A one-dimensional cluster A₂BC with contact forces

The real line holds two bosons A of mass 1, one particle B of mass 1 and one particle C of mass 5. H = Σpᵢ²/2mᵢ + Σgᵢⱼδ(xᵢ − xⱼ) over six pairs (ħ = 1), where g(AA) = 1, g(AB) = −1, g(AC) = −3 and g(BC) = −2. Is A₂BC stable, and where is the bottom E of its spectrum?

Decimal bounds, including those on the margin of stability, are rounded outwards (lower ones down, upper ones up). Percentages come from the printed bounds.

A pair of reduced mass μ has the cusp exp(−κ|x|), with κ = −μg: κ(AA) = −1 × 1/2 = −1/2, κ(AB) = 1 × 1/2 = 1/2, κ(AC) = 3 × 5/6 = 5/2 and κ(BC) = 2 × 5/6 = 5/3. So AB is bound at −½ × 1/2 × 1 = −1/4, AC is bound at −½ × 5/2 × 3 = −15/4 and BC is bound at −½ × 5/3 × 2 = −5/3.

Hall–Post: the internal kinetic energy is the sum of the pairs' relative ones with weights (mᵢ + mⱼ)/8, and each weight divides that pair's energy. Dropping the AA repulsion leaves E ≥ −2 × (1/4)/(1/4) − 2 × (15/4)/(3/4) − (5/3)/(3/4) = −128/9 ≥ −14.2223.

Barta: E is at least the least Hψ/ψ of any positive ψ. The product ψ of the six cusps cancels every δ, and decays in each gap at the rate a = Σκ of the pairs spanning it. With vᵢ = −∂ᵢ ln ψ/mᵢ, the six orderings up to reflection have
ordering | a | v | Hψ/ψ = −Σ½mv² | probability
AABC | 5/2, 6, 20/3 | −5/2, −7/2, −2/3, 4/3 | −25/8 − 49/8 − 2/9 − 40/9 = −167/12 | 100/1373
AACB | 5/2, 6, 8/3 | −5/2, −7/2, 2/3, 8/3 | −25/8 − 49/8 − 10/9 − 32/9 = −167/12 | 250/1373
ABAC | 5/2, 25/6, 20/3 | −5/2, −5/3, −5/2, 4/3 | −25/8 − 25/18 − 25/8 − 40/9 = −145/12 | 144/1373
ABCA | 5/2, 25/6, 5/2 | −5/2, −5/3, 1/3, 5/2 | −25/8 − 25/18 − 5/18 − 25/8 = −95/12 | 384/1373
ACAB | 5/2, 25/6, 8/3 | −5/2, −1/3, 3/2, 8/3 | −25/8 − 5/18 − 9/8 − 32/9 = −97/12 | 360/1373
BAAC | 8/3, 25/6, 20/3 | −8/3, −3/2, −5/2, 4/3 | −32/9 − 9/8 − 25/8 − 40/9 = −49/4 | 135/1373
The least value, in AABC and AACB, proves E ≥ −167/12 ≥ −13.9167. The probabilities go as 1/Πa, and averaging gives E ≤ −170575/16476 ≤ −10.3529.

The v need not be a gradient. Squaring ∂ᵢ + mᵢvᵢ proves E ≥ −max Σ½mv² whenever the separation speeds of two neighbours, before and after their exchange, add up to at least −2g: −2 for AA, 2 for AB, 6 for AC and 4 for BC. The optimum rounds to this, with v reversed and negated in mirror images.
ordering | v | Σ½mv²
AABC | −2.04, −3.04, −0.83, 1.19 | 10.5863
AACB | −2.05, −3.05, 0.52, 2.5 | 10.5535
ABAC | −2.51, −1.78, −1.99, 1.25 | 10.62055
ABCA | −2.9, −1.7, 0.3, 3.06 | 10.5568
ACAB | −2.87, −0.4, 2.03, 2.83 | 10.58335
BAAC | −2.57, −1.3, −2.3, 1.23 | 10.5747
In ACAB, for instance, AC has 2.47 + 3.53 = 6 with CAAB, CA has 2.43 + 3.57 = 6 with AACB and AB has 0.8 + 1.2 = 2 with ACBA. Hence E ≥ −10.62055.

For an upper bound, let the rate in a gap depend freely on the two groups that it separates: a = 2.7 for A–ABC, 2.7 for B–A₂C, 6.5 for C–A₂B, 5.7 for A₂–BC and 4.4 for AB–AC.
ordering | probability, rounded to sum to 1 | v | Σ½mv² | contacts Σga
AABC | 0.0817 | −2.7, −3, −0.8, 1.3 | 12.69 | 2.7 − 5.7 − 13 = −16
AACB | 0.1967 | −2.7, −3, 0.6, 2.7 | 12.69 | 2.7 − 17.1 − 5.4 = −19.8
ABAC | 0.1059 | −2.7, −1.7, −2.1, 1.3 | 11.52 | −2.7 − 4.4 − 19.5 = −26.6
ABCA | 0.2549 | −2.7, −1.7, 0.34, 2.7 | 9.024 | −2.7 − 8.8 − 8.1 = −19.6
ACAB | 0.2549 | −2.7, −0.34, 1.7, 2.7 | 9.024 | −8.1 − 13.2 − 2.7 = −24
BAAC | 0.1059 | −2.7, −1.7, −2.1, 1.3 | 11.52 | −2.7 + 4.4 − 19.5 = −17.8
The unrounded entries give E ≤ −10.4437, and sums of 3, 8 and 24 such functions, with identical particles told apart and then symmetrized, give −10.4585, −10.4902 and −10.4966 (0.78 s).

Against E ≤ −10.4966, relative gaps are 35% for Hall–Post, 33% for Barta and 0.74% for the unrounded v, whose bound is −10.5741 (10 ms). Dropping the AA repulsion lowers that to −11.816. Uncertified, the optimum's multipliers (and the trial state) give probability 0.234 (0.250) to ACAB, 0.228 (0.241) to ABCA and 0.223 (0.208) to AACB, the trial state's three likeliest orderings, while ⟨δ⟩ is 1.07 (1.16) for AA, 1.42 (1.42) for AB, 2.51 (2.50) for AC and 2.16 (2.16) for BC.

The same bound on the fragments gives thresholds of at least −6.6557 for A + ABC, at least −6.4826 for B + A₂C, −4 for AB + AC, −5/3 for A₂ + BC and at least −0.4445 for C + A₂B. So A₂BC is stable, by at least 3.8409, or about 37% of |E|.